Envelope bounds from Coulomb and oscillator tangents

(a) A particle in three dimensions has H = −∇² + V with V = (1/2) ln r − 4/r (ħ²/2m = 1). E(n, ℓ) is the level with n radial nodes and angular momentum ℓ. Enclose E(0, 2), E(1, 0) and E(1, 5).
(b) As in (a), with V = 4 ln r − 4/r.
(c) As in (a), with V = 8 ln r − 4/r.

Bounds are rounded outwards (lower ones down, upper ones up). Percentage gaps come from the rounded numbers as printed.

(a) Here V′ = 1/(2r) + 4/r², and
  (r²V′)′ = 1/2 ≥ 0
  (V′/r)′ = −1/r³ − 12/r⁴ ≤ 0
So V is convex in −1/r and concave in r². It lies above each tangent A − Z/r, with levels A − Z²/(2n + 2ℓ + 2)², and below each tangent B + ω²r², with levels B + ω(4n + 2ℓ + 3).

E(0, 2). The best Coulomb contact solves r³V′ = 18, near r = 3.21. At r = 3, Z = r²V′ = 11/2 and A = V + rV′ = 1/2 + (1/2) ln 3, so E ≥ 1/2 + (1/2) ln 3 − (11/12)² > 0.209. For the oscillator r³V′ = 49/2 near 4.06. At r = 4, ω² = V′/(2r) = 3/64 and B = V − rV′/2 = (1/2) ln 4 − 7/4, so E ≤ (1/2) ln 4 − 7/4 + 7√(3/64) < 0.459.

E(1, 0). The best Coulomb contact solves r³V′ = 8, near r = 1.66. At r = 3/2, Z = r²V′ = 19/4 and A = V + rV′ = 1/2 + ln(3/2)/2, so E ≥ 1/2 + ln(3/2)/2 − (19/16)² > −0.708. For the oscillator r³V′ = 49/2 near 4.06. At r = 4, ω² = V′/(2r) = 3/64 and B = V − rV′/2 = (1/2) ln 4 − 7/4, so E ≤ (1/2) ln 4 − 7/4 + 7√(3/64) < 0.459.

E(1, 5). The best Coulomb contact solves r³V′ = 98, near r = 10.6. At r = 11, Z = r²V′ = 19/2 and A = V + rV′ = 1/2 + (1/2) ln 11, so E ≥ 1/2 + (1/2) ln 11 − (19/28)² > 1.238. For the oscillator r³V′ = 289/2 near 13.5. At r = 13, ω² = V′/(2r) = 21/8788 and B = V − rV′/2 = (1/2) ln 13 − 37/52, so E ≤ (1/2) ln 13 − 37/52 + 17√(21/8788) < 1.402.

The bounds, and their gap as a share of the state's kinetic energy, are
level | lower | upper | numerical (uncertified) | kinetic energy (uncertified) | gap
E(0, 2) | 0.209 | 0.459 | 0.2487 | 0.872 | 29%
E(1, 0) | −0.708 | 0.459 | −0.5584 | 1.46 | 80%
E(1, 5) | 1.238 | 1.402 | 1.2860 | 0.438 | 37%

(b) Here V′ = 4/r + 4/r², and
  (r²V′)′ = 4 ≥ 0
  (V′/r)′ = −8/r³ − 12/r⁴ ≤ 0
So V is convex in −1/r and concave in r².

E(0, 2). The best Coulomb contact solves r³V′ = 18, near r = 1.68. At r = 5/3, Z = r²V′ = 32/3 and A = V + rV′ = 4 + 4 ln(5/3), so E ≥ 4 + 4 ln(5/3) − (16/9)² > 2.88. For the oscillator r³V′ = 49/2 near 2.02. At r = 2, ω² = V′/(2r) = 3/4 and B = V − rV′/2 = 4 ln 2 − 5, so E ≤ 4 ln 2 − 5 + 7√(3/4) < 3.84.

E(1, 0). The best Coulomb contact solves r³V′ = 8, near r = 1.00. At r = 1, Z = r²V′ = 8 and A = V + rV′ = 4, so E ≥ 4 − 2² = 0. For the oscillator r³V′ = 49/2 near 2.02. At r = 2, ω² = V′/(2r) = 3/4 and B = V − rV′/2 = 4 ln 2 − 5, so E ≤ 4 ln 2 − 5 + 7√(3/4) < 3.84.

E(1, 5). The best Coulomb contact solves r³V′ = 98, near r = 4.47. At r = 9/2, Z = r²V′ = 22 and A = V + rV′ = 4 + 4 ln(9/2), so E ≥ 4 + 4 ln(9/2) − (11/7)² > 7.54. For the oscillator r³V′ = 289/2 near 5.53. At r = 6, ω² = V′/(2r) = 7/108 and B = V − rV′/2 = 4 ln 6 − 3, so E ≤ 4 ln 6 − 3 + 17√(7/108) < 8.50.

The bounds, and their gap as a share of the state's kinetic energy, are
level | lower | upper | numerical (uncertified) | kinetic energy (uncertified) | gap
E(0, 2) | 2.88 | 3.84 | 3.171 | 3.18 | 30%
E(1, 0) | 0.00 | 3.84 | 1.211 | 4.02 | 96%
E(1, 5) | 7.54 | 8.50 | 7.909 | 2.44 | 39%

(c) Here V′ = 8/r + 4/r², and
  (r²V′)′ = 8 ≥ 0
  (V′/r)′ = −16/r³ − 12/r⁴ ≤ 0
So V is convex in −1/r and concave in r².

E(0, 2). The best Coulomb contact solves r³V′ = 18, near r = 1.27. At r = 4/3, Z = r²V′ = 44/3 and A = V + rV′ = 8 + 8 ln(4/3), so E ≥ 8 + 8 ln(4/3) − (22/9)² > 4.32. For the oscillator r³V′ = 49/2 near 1.52. At r = 3/2, ω² = V′/(2r) = 64/27 and B = V − rV′/2 = 8 ln(3/2) − 8, so E ≤ 8 ln(3/2) − 8 + 7√(64/27) < 6.03.

E(1, 0). The best Coulomb contact solves r³V′ = 8, near r = 0.781. At r = 3/4, Z = r²V′ = 10 and A = V + rV′ = 8 + 8 ln(3/4), so E ≥ 8 + 8 ln(3/4) − (5/2)² = 7/4 + 8 ln(3/4) > −0.56. For the oscillator r³V′ = 49/2 near 1.52. At r = 3/2, ω² = V′/(2r) = 64/27 and B = V − rV′/2 = 8 ln(3/2) − 8, so E ≤ 8 ln(3/2) − 8 + 7√(64/27) < 6.03.

E(1, 5). The best Coulomb contact solves r³V′ = 98, near r = 3.26. At r = 7/2, Z = r²V′ = 32 and A = V + rV′ = 8 + 8 ln(7/2), so E ≥ 8 + 8 ln(7/2) − (16/7)² > 12.79. For the oscillator r³V′ = 289/2 near 4.01. At r = 4, ω² = V′/(2r) = 9/32 and B = V − rV′/2 = 8 ln 4 − 11/2, so E ≤ 8 ln 4 − 11/2 + 17√(9/32) < 14.61.

The bounds, and their gap as a share of the state's kinetic energy, are
level | lower | upper | numerical (uncertified) | kinetic energy (uncertified) | gap
E(0, 2) | 4.32 | 6.03 | 4.910 | 5.56 | 31%
E(1, 0) | −0.56 | 6.03 | 1.899 | 6.58 | 100%
E(1, 5) | 12.79 | 14.61 | 13.558 | 4.61 | 39%